Tangent bounds for a 3D quantum dot with 11 electrons (6 up, 5 down) at coupling 1/2

In the 3D continuum and in oscillator units, 11 electrons (6 up, 5 down) have H = Σ (pᵢ² + rᵢ²)/2 + Σ 1/(2rᵢⱼ), with 55 pairs. Bound the lowest energy E.

Final and intermediate bounds are rounded outwards (lower ones down, upper ones up), with their coefficients rounded in the safe direction. Gaps come from the printed bounds.

1. No repulsion. The shells hold 1, 3, 2 up and 1, 3, 1 down, with twelve quanta in all, so E ≥ 12 + 33/2 = 28.5.

2. One tangent. 1/r is convex in r², so 1/r ≥ 3/(2d) − r²/(2d³) for any d > 0, which leaves a solvable oscillator. The sum of rᵢⱼ² is the particle number times the sum of squared distances from the centre of mass, so only the relative modes soften, to a frequency Ω. Here Ω² = 1 − 5.5/d³ and the constant is 41.25/d. Filling shells, the relative modes give at least 27Ω. At and near the optimized d:
d = 2.3: Ω = √(1 − 5.5/2.3³) ≥ 0.7402 and E ≥ 3/2 + 27·0.7402 + 41.25/2.3 ≥ 39.420
d = 2.56: Ω = √(1 − 5.5/2.56³) ≥ 0.8198 and E ≥ 3/2 + 27·0.8198 + 41.25/2.56 ≥ 39.747
d = 3.2: Ω = √(1 − 5.5/3.2³) ≥ 0.9122 and E ≥ 3/2 + 27·0.9122 + 41.25/3.2 ≥ 39.020

3. Onsager's smearing. Smear each electron over a ball of radius 0.45R, which can only lower the repulsion, and add an opposite ball of charge 11 and radius R at their centre of mass. The field's energy is positive, a ball's own is 0.6Q²/radius, and the big one's potential at a distance s is at least 11(3R² − s²)/(2R³). So Σ 1/rᵢⱼ ≥ C/R − Σ rᵢⱼ²/(2R³), with C = 1.5·11² − 0.3·11²·0.45² − 0.6·11² − 0.6·11/0.45 ≥ 86.88, where step 2 had 82.5.
R = 2.5: Ω = √(1 − 5.5/2.5³) ≥ 0.8049 and E ≥ 3/2 + 27·0.8049 + 43.44/2.5 ≥ 40.608

4. A determinant. Fill the unit oscillator's orbitals, labelled by Cartesian quanta: (0,0,0) (1,0,0) (0,1,0) (0,0,1) (1,1,0) (0,1,1) for spin up; (0,0,0) (1,0,0) (0,1,0) (0,0,1) (1,0,1) for spin down. The pair distribution follows from the form factors ⟨a|e^(ik·r)|b⟩, quoted without e^(−x/2), where x = k²/2. Each mode contributes the Laguerre polynomial Lₙ(y) on the diagonal, and the squared modulus (m!/n!)y^(n−m)[Lₘ^(n−m)(y)]² between m < n quanta, with y half the square of that component of k.
Averaged over directions, the square of the diagonal form factors' sum is 121 − 88x + 20.4x² − 1.6x³ + x⁴/21.
Exchange removes the sum of all squared moduli, 6 + 5x²/3 + 8x⁴/315 (spin up) and 5 + 19x²/15 + 2x³/105 + x⁴/105 (spin down).
Halving the rest, Σ⟨e^(ik·rᵢⱼ)⟩ = (55 − 44x + 131x²/15 − 17x³/21 + 2x⁴/315)e^(−x). By Fourier transformation, xʲe^(−x) adds to ⟨rˢ⟩ the Gaussian's value times (−s/2)(1 − s/2)…(j − 1 − s/2).
In Σ⟨1/rᵢⱼ⟩ the powers of x count as 1, 1/2, 3/4, 15/8, … times √(2/π), which gives (55 − 22 + 6.55 − 85/56 + 1/24)·√(2/π) ≤ 30.379.
No particle can lose a quantum, so the centre of mass is in its ground state, and the relative motion has the oscillator energy 12 + 15 = 27, half of it kinetic.

5. The upper bound. Stretching only the relative coordinates by t gives ⟨H⟩ ≤ 3/2 + 27/(2t²) + 27t²/2 + 15.190/t. At t = 1.13, E ≤ 42.754.

Result: 40.608 ≤ E ≤ 42.754. Relative to the trial energy's rise above step 1, 14.254, the gaps are 21.1% (one tangent) and 15.1% (Onsager). The trial state's pairs have an rms distance of 1.13·√(11·27/55) ≈ 2.63 and a mean 1/r of 0.489, where step 2's tangent at d = 2.56 credits them with 0.380.

The smearing and the same determinant at other couplings, with gaps relative to the upper bound's rise above 57/2:
Coupling 0.1: 31.0279 ≤ 3/2 + 27·√(1 − 1.1/2.3³) + 8.688/2.3 ≤ E ≤ 3/2 + (27/2)(1.03² + 1/1.03²) + 3.0379/1.03 ≤ 31.4967, a gap of 15.6%
Coupling 0.3: 35.917 ≤ 3/2 + 27·√(1 − 3.3/2.4³) + 26.064/2.4 ≤ E ≤ 3/2 + (27/2)(1.08² + 1/1.08²) + 9.1137/1.08 ≤ 37.260, a gap of 15.3%
Coupling 0.75: 46.235 ≤ 3/2 + 27·√(1 − 8.25/2.63³) + 65.16/2.63 ≤ E ≤ 3/2 + (27/2)(1.19² + 1/1.19²) + 22.78425/1.19 ≤ 49.298, a gap of 14.7%
Coupling 1.25: 56.809 ≤ 3/2 + 27·√(1 − 13.75/2.84³) + 108.6/2.84 ≤ E ≤ 3/2 + (27/2)(1.3² + 1/1.3²) + 37.97375/1.3 ≤ 61.514, a gap of 14.3%
Coupling 2.5: 80.40 ≤ 3/2 + 27·√(1 − 27.5/3.3³) + 217.2/3.3 ≤ E ≤ 3/2 + (27/2)(1.5² + 1/1.5²) + 75.9475/1.5 ≤ 88.51, a gap of 13.5%

Second case. 11 electrons (6 up, 5 down) have H = Σ (pᵢ² + rᵢ²)/2 + Σ 4/rᵢⱼ, with 55 pairs.

1. No repulsion. As in the last case.

2. One tangent. Here Ω² = 1 − 44/d³ and the constant is 330/d. Filling shells, the relative modes give at least 27Ω. At and near the optimized d:
d = 3.73: Ω = √(1 − 44/3.73³) ≥ 0.3900 and E ≥ 3/2 + 27·0.3900 + 330/3.73 ≥ 100.50
d = 4.7: Ω = √(1 − 44/4.7³) ≥ 0.7590 and E ≥ 3/2 + 27·0.7590 + 330/4.7 ≥ 92.20

3. Onsager's smearing. Smear each electron over a ball of radius 0.45R, which can only lower the repulsion, and add an opposite ball of charge 11 and radius R at their centre of mass. The field's energy is positive, a ball's own is 0.6Q²/radius, and the big one's potential at a distance s is at least 11(3R² − s²)/(2R³). So Σ 1/rᵢⱼ ≥ C/R − Σ rᵢⱼ²/(2R³), with C = 1.5·11² − 0.3·11²·0.45² − 0.6·11² − 0.6·11/0.45 ≥ 86.88, where step 2 had 82.5.
R = 3.7: Ω = √(1 − 44/3.7³) ≥ 0.3624 and E ≥ 3/2 + 27·0.3624 + 347.52/3.7 ≥ 105.20

4. A determinant. As in the last case.

5. The upper bound. Stretching only the relative coordinates by t gives ⟨H⟩ ≤ 3/2 + 27/(2t²) + 27t²/2 + 121.52/t. At t = 1.72, E ≤ 116.66.

Result: 105.20 ≤ E ≤ 116.66. Relative to the trial energy's rise above step 1, 88.16, the gaps are 18.3% (one tangent) and 13.0% (Onsager). The trial state's pairs have an rms distance of 1.72·√(11·27/55) ≈ 4.00 and a mean 1/r of 0.321, where step 2's tangent at d = 3.73 credits them with 0.248.

The smearing and the same determinant at other couplings, with gaps relative to the upper bound's rise above 57/2:
Coupling 0.8: 47.330 ≤ 3/2 + 27·√(1 − 8.8/2.65³) + 69.504/2.65 ≤ E ≤ 3/2 + (27/2)(1.2² + 1/1.2²) + 24.3032/1.2 ≤ 50.568, a gap of 14.7%
Coupling 2.4: 78.63 ≤ 3/2 + 27·√(1 − 26.4/3.25³) + 208.512/3.25 ≤ E ≤ 3/2 + (27/2)(1.5² + 1/1.5²) + 72.9096/1.5 ≤ 86.49, a gap of 13.6%
Coupling 6: 134.59 ≤ 3/2 + 27·√(1 − 66/4.17³) + 521.28/4.17 ≤ E ≤ 3/2 + (27/2)(1.94² + 1/1.94²) + 182.274/1.94 ≤ 149.86, a gap of 12.6%
Coupling 10: 185.79 ≤ 3/2 + 27·√(1 − 110/4.87³) + 868.8/4.87 ≤ E ≤ 3/2 + (27/2)(2.3² + 1/2.3²) + 303.79/2.3 ≤ 207.55, a gap of 12.2%
Coupling 20: 291.2 ≤ 3/2 + 27·√(1 − 220/6.08³) + 1737.6/6.08 ≤ E ≤ 3/2 + (27/2)(2.8² + 1/2.8²) + 607.58/2.8 ≤ 326.1, a gap of 11.7%